N-representability conditions along a potential curve: starting from two C–C π bonds and one C–F σ bond of fluoroacetylene with its C1–C2 bond stretched to 1.40 Å

We compare three geometries.
A. Fluoroacetylene (C₂HF, SMILES C#CF, with its heavy atoms numbered from the left), with its C1–C2 bond stretched from 1.19 to 1.40 Å. It lies along z. Bond lengths in Å: C2–F 1.28.
B. Fluoroacetylene, with its C1–C2 bond stretched from 1.19 to 2.00 Å. It lies along z. Bond lengths in Å: C2–F 1.28.
C. Fluoroacetylene, with its C1–C2 bond stretched from 1.19 to 3.00 Å. It lies along z. Bond lengths in Å: C2–F 1.28.

We keep 6 electrons in 6 localized RHF/cc-pVDZ orbitals, and freeze the other 16. Filled in the mean field: 1 = σ(C2–F), 2 = πx(C1–C2), 3 = πy(C1–C2). Empty: 4 = πx*(C1–C2), 5 = πy*(C1–C2), 6 = σ*(C2–F).

H = Σ h_pq E_pq + ½ Σ (pq|rs)(E_pq E_rs − δ_qr E_ps), where E_pq = a_p†a_q + b_p†b_q, and a and b annihilate up and down electrons. Our bounds are for this finite model, defined by these rounded integrals, with h_pq = h_qp, (pq|rs) = (qp|rs) = (rs|pq) and all others zero. Repulsion integrals under 8 were replaced by their mean field. All energies are in millihartree. H leaves out the nuclear repulsion and the frozen electrons' energy, which change with the geometry, so only the gaps can be compared between geometries. Each integral is given at A/B/C.
h11 = −3616/−3439/−3197, h22 = −2334/−1989/−1759, h33 = −2334/−1989/−1759, h44 = −2190/−2094/−1873, h55 = −2190/−2094/−1873, h66 = −2272/−2029/−1721, h16 = −72/−30/63, h24 = 241/173/12, h35 = 241/173/12
(11|11) = 948/952/987, (11|22) = 338/280/193, (11|33) = 338/280/193, (11|44) = 402/403/445, (11|55) = 402/403/445, (11|66) = 776/754/733, (22|22) = 453/396/409, (22|33) = 417/365/373, (22|44) = 459/393/283, (22|55) = 426/365/266, (22|66) = 368/309/215, (33|33) = 453/396/409, (33|44) = 426/365/266, (33|55) = 459/393/283, (33|66) = 368/309/215, (44|44) = 492/450/472, (44|55) = 454/415/431, (44|66) = 428/431/471, (55|55) = 492/450/472, (55|66) = 428/431/471, (66|66) = 713/689/657
(12|12) = 9/0/0, (13|13) = 9/0/0, (14|14) = 15/13/12, (15|15) = 15/13/12, (16|16) = 194/186/178, (23|23) = 18/15/18, (24|24) = 139/147/112, (25|25) = 13/12/8, (26|26) = 16/11/0, (34|34) = 13/12/8, (35|35) = 139/147/112, (36|36) = 16/11/0, (45|45) = 19/18/20, (46|46) = 31/27/29, (56|56) = 31/27/29
(11|16) = −137/−141/−156, (11|24) = −126/−132/−126, (11|35) = −126/−132/−126, (22|16) = 58/43/23, (22|24) = 0/34/88, (22|35) = 0/28/75, (33|16) = 58/43/23, (33|24) = 0/28/75, (33|35) = 0/34/88, (44|16) = 58/52/51, (44|24) = −16/−46/−97, (44|35) = −13/−39/−84, (55|16) = 58/52/51, (55|24) = −13/−39/−84, (55|35) = −16/−46/−97, (66|16) = −53/−41/−33, (66|24) = −132/−141/−132, (66|35) = −132/−141/−132
(12|14) = −11/0/0, (12|26) = 11/0/0, (12|46) = −16/−11/0, (13|15) = −11/0/0, (13|36) = 11/0/0, (13|56) = −16/−11/0, (14|26) = −14/−9/0, (14|46) = 18/13/12, (15|36) = −14/−9/0, (15|56) = 18/13/12, (16|24) = −29/−28/−21, (16|35) = −29/−28/−21, (23|45) = 16/14/8, (24|35) = 112/122/96, (25|34) = 13/12/8, (26|46) = −21/−16/−12, (36|56) = −21/−16/−12

We want one set of conditions that bounds the energy E of the lowest singlet well at all three geometries. Which are needed where? The variational 2-RDM (two-electron reduced density matrix) lower bound, or bootstrap, is a semidefinite program. Its unknowns are the one- and two-body moments (expectation values), and it minimizes ⟨H⟩ under conditions that the true state meets. The moments that it finds, the minimizer, need not be those of any state. They can be taken real, and averaged over spin rotations and the changes of orbitals' signs that leave H unchanged. We start with the sum rules ⟨N⟩ = 6, ⟨E_pq N⟩ = 6⟨E_pq⟩ and ⟨S²⟩ = 0, and with ⟨O†O⟩ ≥ 0 for every O that removes two electrons (the P condition), adds two (Q) or moves one (G). At each step we try further conditions, going on to larger ones, up to a limit, if none gains much. We shortlist them by their results, and from that list keep the cheapest that lowers the largest gap at least half as much as the best.

For orbital 1, say, α1 = a1†a1, β1 = b1†b1, α1′ = 1 − α1, n1 = E11, m1 = 2 − n1, S1 is its spin, and z1, s1 and d1 project on zero, single and double occupation. Numbers are computed in floating point unless they are called proved. Proved bounds are rounded outwards. Unproved energies and gains can be off by 1 in their last digit, as we round them so that they add up. Working uses the printed numbers, an expectation value given without working uses the unrounded moments, and a 0 may be a small number rounded.

The upper bounds come from trial states. Their main configurations are given as the number of electrons in each orbital, with their weights rounded down.
At A, the lowest singlet eigenvector is at −10512.688, with 222000 91.1%, 211110 2.8%, 202200 2.4%, 220020 2.4%, 022002 0.48%, 200220 0.31%.
At B, the lowest singlet eigenvector is at −9573.587, with 222000 77.9%, 202200 6.8%, 220020 6.8%, 211110 5.8%, 200220 1.1%, 022002 0.35%.
At C, the lowest singlet eigenvector is at −8820.205, with 222000 51.8%, 211110 18.9%, 202200 5.5%, 220020 5.5%, 201210 5.3%, 210120 5.3%.

Step 1. P, Q and G leave gaps of 6.379, 17.733 and 3.576.

We look at A. We show a few of the moments, rounded, in units of 10⁻⁴. We mostly pick ones that differ a lot from the trial state's, or that a test below depends on.
moment | meaning | trial state | minimizer
z1 | σ(C2–F) empty | 53 | 65
m1m2 | holes in σ(C2–F) times holes in πx(C1–C2) | 18 | 130
m1m3 | holes in σ(C2–F) times holes in πy(C1–C2) | 18 | 130
m1n4 | holes in σ(C2–F) times electrons in πx*(C1–C2) | 19 | 127
S1·S2 | spin correlation of σ(C2–F) and πx(C1–C2) | −6 | −18
E42² | a pair from πx(C1–C2) to πx*(C1–C2) | −3199 | −3406
E42E53 | electrons from πx(C1–C2) to πx*(C1–C2) and from πy(C1–C2) to πy*(C1–C2) | −3133 | −3520
Against the trial state, the minimizer changes the terms of H that move no electrons by +8.45. Among the others, it saves most on moving two electrons from πx(C1–C2) and πy(C1–C2) to πx*(C1–C2) and πy*(C1–C2) (−8.30), then a pair from πx(C1–C2) to πx*(C1–C2) (−2.88), then a pair from πy(C1–C2) to πy*(C1–C2) (−2.88).

To find the numbered tests, we scan thousands of simple inequalities at the minimizer, and pick a few that it breaks, favouring short ones with a large estimated gain.

(1) The spin of σ(C2–F) can't pair fully with πx(C1–C2) and πy(C1–C2) at once. They have spin j ≤ 1, and its product with a spin ½ is at least −(j + 1)/2. So S1·(S2 + S3) ≥ −s1.
⟨s1 + S1·S2 + S1·S3⟩ = 8 + (−18) + (−18) = −28, which is impossible. The trial state gives 4.2.

We look at B. The unit is now 10⁻³.
moment | meaning | trial state | minimizer
d5 | πy*(C1–C2) doubly occupied | 82 | 109
m2 | holes in πx(C1–C2) | 227 | 288
m3 | holes in πy(C1–C2) | 227 | 288
E42E53 | electrons from πx(C1–C2) to πx*(C1–C2) and from πy(C1–C2) to πy*(C1–C2) | −354 | −473
E53E24 | electrons from πy(C1–C2) to πy*(C1–C2) and from πx*(C1–C2) to πx(C1–C2) | 199 | 297
Against the trial state, the minimizer changes the terms of H that move no electrons by +25.21. Among the others, it saves most on moving two electrons from πx(C1–C2) and πy(C1–C2) to πx*(C1–C2) and πy*(C1–C2) (−27.22), then a pair from πx(C1–C2) to πx*(C1–C2) (−8.53), then a pair from πy(C1–C2) to πy*(C1–C2) (−8.53).

(2) The spin of πx(C1–C2) can couple to πy*(C1–C2) only while that holds one electron, and S2·S5 is −¾ in a singlet and ¼ in a triplet. So S2·S5 ≤ ¼ s5.
⟨¼ s5 − S2·S5⟩ = ¼(70) − 23 = −5.5, which is impossible. The trial state gives 3.3.

Erdahl's T1 condition is ⟨O†O + OO†⟩ ≥ 0 for any sum O of products of three annihilators. The three-body terms cancel.
(3) This tests the amplitude for moving two electrons from πy(C1–C2) and πx*(C1–C2) to πx(C1–C2) and πy*(C1–C2) with the T1 operators u = a2a3b5, v = a2b3a5 and w = a3b3a4, writing (u,v) for ⟨u†v + vu†⟩.
(u,u) = ⟨α2α3β5 + α2′α3′β5′⟩ = ⟨½ n5 + ¼ m2m3 − ¼ m2n5 − ¼ m3n5 + ⅓ S2·S3 − ⅓ S2·S5 − ⅓ S3·S5⟩ = ½(288) + ¼(128) − ¼(128) − ¼(506) + ⅓(−47) − ⅓(23) − ⅓(−29) ≈ 3.8
(v,v) = ⟨α2β3α5 + α2′β3′α5′⟩ = ⟨½ n5 + ¼ m2m3 − ¼ m2n5 − ¼ m3n5 − ⅓ S2·S3 + ⅓ S2·S5 − ⅓ S3·S5⟩ = ½(288) + ¼(128) − ¼(128) − ¼(506) − ⅓(−47) + ⅓(23) − ⅓(−29) = 50.5
(w,w) = ⟨α3β3α4 + α3′β3′α4′⟩ = ⟨½ n4 + z3 − ½ m3n4⟩ = ½(288) + 109 − ½(128) = 189
(u,v) = ⟨−a3†b5†b3a5⟩ = ⟨⅔ S3·S5⟩ = ⅔(−29) ≈ −19.3
(u,w) = ⟨a2†b5†b3a4⟩ = ⟨⅙ E23E54 + ⅓ E53E24⟩ = ⅙(−317) + ⅓(297) ≈ 46
(v,w) = ⟨a2†a5†a4a3⟩ = ⟨⅙ E23E54 − ⅙ E53E24⟩ = ⅙(−317) − ⅙(297) ≈ −102
For O = 2u − v − w, (O,O) = 4(3.8) + 50.5 + 189 − 4(−19.3) − 4(46) + 2(−102) ≈ −56, which is impossible. The trial state gives 11. Mixing in 56/67 ≈ 84% of the trial state would repair it, so alone it can close at most that much of the gap.

We look at C. The unit is now 10⁻⁴.
moment | meaning | trial state | minimizer
d6 | σ*(C2–F) doubly occupied | 41 | 46
S2·S4 | spin correlation of πx(C1–C2) and πx*(C1–C2) | −2053 | −1835
S2·S6 | spin correlation of πx(C1–C2) and σ*(C2–F) | −1 | −6
S3·S5 | spin correlation of πy(C1–C2) and πy*(C1–C2) | −2053 | −1835
E42² | a pair from πx(C1–C2) to πx*(C1–C2) | −2154 | −2735
Against the trial state, the minimizer changes the terms of H that move no electrons by +2.87. Among the others, it saves most on moving a pair from πx(C1–C2) to πx*(C1–C2) (−6.51), then a pair from πy(C1–C2) to πy*(C1–C2) (−6.51), then two electrons from πy(C1–C2) and πx*(C1–C2) to πx(C1–C2) and πy*(C1–C2) (−3.52).

(4) W = 3 S2·S6 + 2 S3·S6 vanishes unless σ*(C2–F) has an unpaired electron. If only orbital 2 has one too, W ≥ −9/4, and if only 3 has, W ≥ −3/2. If both have, W is 5/4 in the quartet and −5/4 ± ½√7 in the doublets. So, rounding down, W ≥ −(21/8) s6.
⟨(21/8) s6 + 3 S2·S6 + 2 S3·S6⟩ = (21/8)(1) + 3(−6) + 2(−6) ≈ −27.4, which is impossible. The trial state gives 4.5.

T2 is like T1, but for products of a creator followed by two annihilators. T2′ extends T2 by letting each of its two squares add its own single annihilators, on any of the same orbitals, to O. Braces limit O to some orbitals. Three sets in braces give the orbitals for each of O's three factors. Doublet or quartet limits O to that spin. We can ask that a few orbitals have a positive reduced density matrix, with only the electron numbers and spins that the other orbitals can complete. Its higher moments are new unknowns, shared with any other condition on those orbitals.
A condition's cost is its number of Lagrange multipliers: one for an equation or inequality, and r(r + 1)/2 for each spin block with r rows, which makes 2034 for P, Q and G. Its gain is the rise in the bound when we add it and solve again.
To search for good orbitals for a type of condition, we estimate the gains of many choices at one geometry, solve with up to three of the most promising, and list the best at that geometry. Other candidates may just take the orbitals of a numbered test. In all we solve with 26 conditions, and list 15.
condition | cost | gain at A | gain at B | gain at C | largest gap
(1) alone | 1 | 0.147 | 0.000 | 0.000 | 17.733
(3) alone | 1 | 0.105 | 0.457 | 0.000 | 17.276
(4) alone | 1 | 0.000 | 0.003 | 0.055 | 17.730
density matrix of {2,5} | 15 | 0.060 | 0.102 | 0.000 | 17.631
T1 on {3}{2,3}{4,5} | 24 | 0.771 | 1.256 | 0.006 | 16.477
doublet T2 on {2,4}†{3,5}{3,5} | 36 | 0.345 | 1.235 | 0.012 | 16.498
T1 on {2,3,5} | 37 | 0.204 | 0.656 | 0.002 | 17.077
density matrix of {1,2,3} | 105 | 0.147 | 0.002 | 0.017 | 17.731
T2′ on {2,4}†{3}{3,5} | 108 | 0.325 | 1.320 | 0.006 | 16.413
(4) for every choice of orbitals | 120 | 0.229 | 0.177 | 0.076 | 17.556
quartet T2 on {2,3,4}†{2,4,5}{3,4,5} | 171 | 0.820 | 2.865 | 0.069 | 14.868
T1 on {2,3,4,5} | 220 | 1.092 | 3.074 | 0.100 | 14.659
T2′ on {4,5}†{2,3}{4,5} | 336 | 0.971 | 1.534 | 0.004 | 16.199
doublet T2 on {2,3,4,5}†{2,3}{2,4} | 406 | 0.676 | 1.983 | 0.012 | 15.750
T1 on {1,2,3,4,5} | 875 | 1.226 | 3.132 | 0.102 | 14.601
We keep quartet T2 on {2,3,4}†{2,4,5}{3,4,5}, and the gaps become 5.559, 14.868 and 3.507.

Step 2. The largest gap is at B.
moment | meaning | trial state | minimizer
m3 | holes in πy(C1–C2) | 2268 | 2806
n5 | electrons in πy*(C1–C2) | 2268 | 2799
m1n5 | holes in σ(C2–F) times electrons in πy*(C1–C2) | 30 | 141
S1·S5 | spin correlation of σ(C2–F) and πy*(C1–C2) | 0 | 15
E42E53 | electrons from πx(C1–C2) to πx*(C1–C2) and from πy(C1–C2) to πy*(C1–C2) | −3545 | −4599

(5) The spin of πy*(C1–C2) can couple to σ(C2–F) only while that holds one electron. So S1·S5 ≤ ¼ s1.
⟨¼ s1 − S1·S5⟩ = ¼(5) − 15 = −13.75, which is impossible. The trial state gives 2.8. So alone it can close at most 13.75/16.55 ≈ 83% of the gap.

(6) An odd number of electrons in σ(C2–F), πy*(C1–C2) and σ*(C2–F) leaves a net spin. With Y = m1 − n5 − n6 + 1 and T = S1 − S5 + S6, Y + 2Tz is odd, so its square is at least 1, and averaging over rotations gives 3Y² + 4T² ≥ 3.
⟨Y²⟩ = ⟨1 + 3 m1 − n5 − n6 + 2 z1 + 2 d5 + 2 d6 − 2 m1n5 − 2 m1n6 + 2 n5n6⟩ = 10000 + 3(120) − 2799 − 123 + 2(58) + 2(988) + 2(60) − 2(141) − 2(239) + 2(99) = 9088
⟨T²⟩ = ⟨¾ s1 + ¾ s5 + ¾ s6 − 2 S1·S5 + 2 S1·S6 − 2 S5·S6⟩ = ¾(5) + ¾(823) + ¾(3) − 2(15) + 2(0) − 2(3) ≈ 587
⟨3Y² + 4T² − 3⟩ = 3(9088) + 4(587) − 30000 = −388, which is impossible. The trial state gives 97. So alone it can close at most 388/485 ≈ 80% of the gap.

We solve with 25 conditions, and list 10. From a long list like this one we also drop some at random, but never the best of all at that geometry.
condition | cost | gain at A | gain at B | gain at C | largest gap
(5) alone | 1 | 0.083 | 0.047 | 0.000 | 14.821
(6) alone | 1 | 0.151 | 0.083 | 0.016 | 14.785
density matrix of {1,5} | 15 | 0.083 | 0.047 | 0.000 | 14.821
(6) for every choice of orbitals | 60 | 0.156 | 0.099 | 0.083 | 14.769
T1 on {1,3,5,6} | 220 | 1.180 | 0.781 | 0.159 | 14.087
density matrices of {1,3,5}, {1,3,6} and {1,5,6} | 315 | 0.439 | 0.419 | 0.354 | 14.449
T1 on {1,2,4,5,6} | 875 | 1.410 | 1.040 | 0.393 | 13.828
doublet T2 on {2,3,4,5}†{2,4}{3,4,5} | 990 | 0.605 | 2.651 | 1.341 | 12.217
density matrices of {1,3,5,6} and {2,3,4,5} | 1720 | 3.730 | 13.778 | 3.022 | 1.829
T2 on {2,3,4,5}†{2,3,5}{3,4,5} | 1896 | 0.792 | 3.903 | 1.660 | 10.965
We keep the density matrices of {1,3,5,6} and {2,3,4,5}, and the gaps become 1.829, 1.090 and 0.485.

The non-parallelity error, the largest gap less the smallest, has gone from 14.157 to 1.344. For comparison, P, Q and G would leave 2.680, 12.667 and 2.826 with all of T1 at a cost of 2695, or 1.066, 7.372 and 0.297 with all of T2′ at a cost of 30201.

For the conditions that we kept, the Lagrange multipliers write H as a constant plus terms with nonnegative expectation values (a sum-of-squares certificate, too long to print). Rounding them and the trial states, checking in exact arithmetic and rounding the result outwards proves −10514.518 ≤ E(A) ≤ −10512.687, −9574.678 ≤ E(B) ≤ −9573.587 and −8820.691 ≤ E(C) ≤ −8820.205.
Evaluating the certificate in the trial state shows where the remaining gap at A is, rounded so as to add up: 0.090 in P, 0.173 in Q, 0.989 in G and 0.577 in the density matrices of {1,3,5,6} and {2,3,4,5}. The other condition has under 0.001.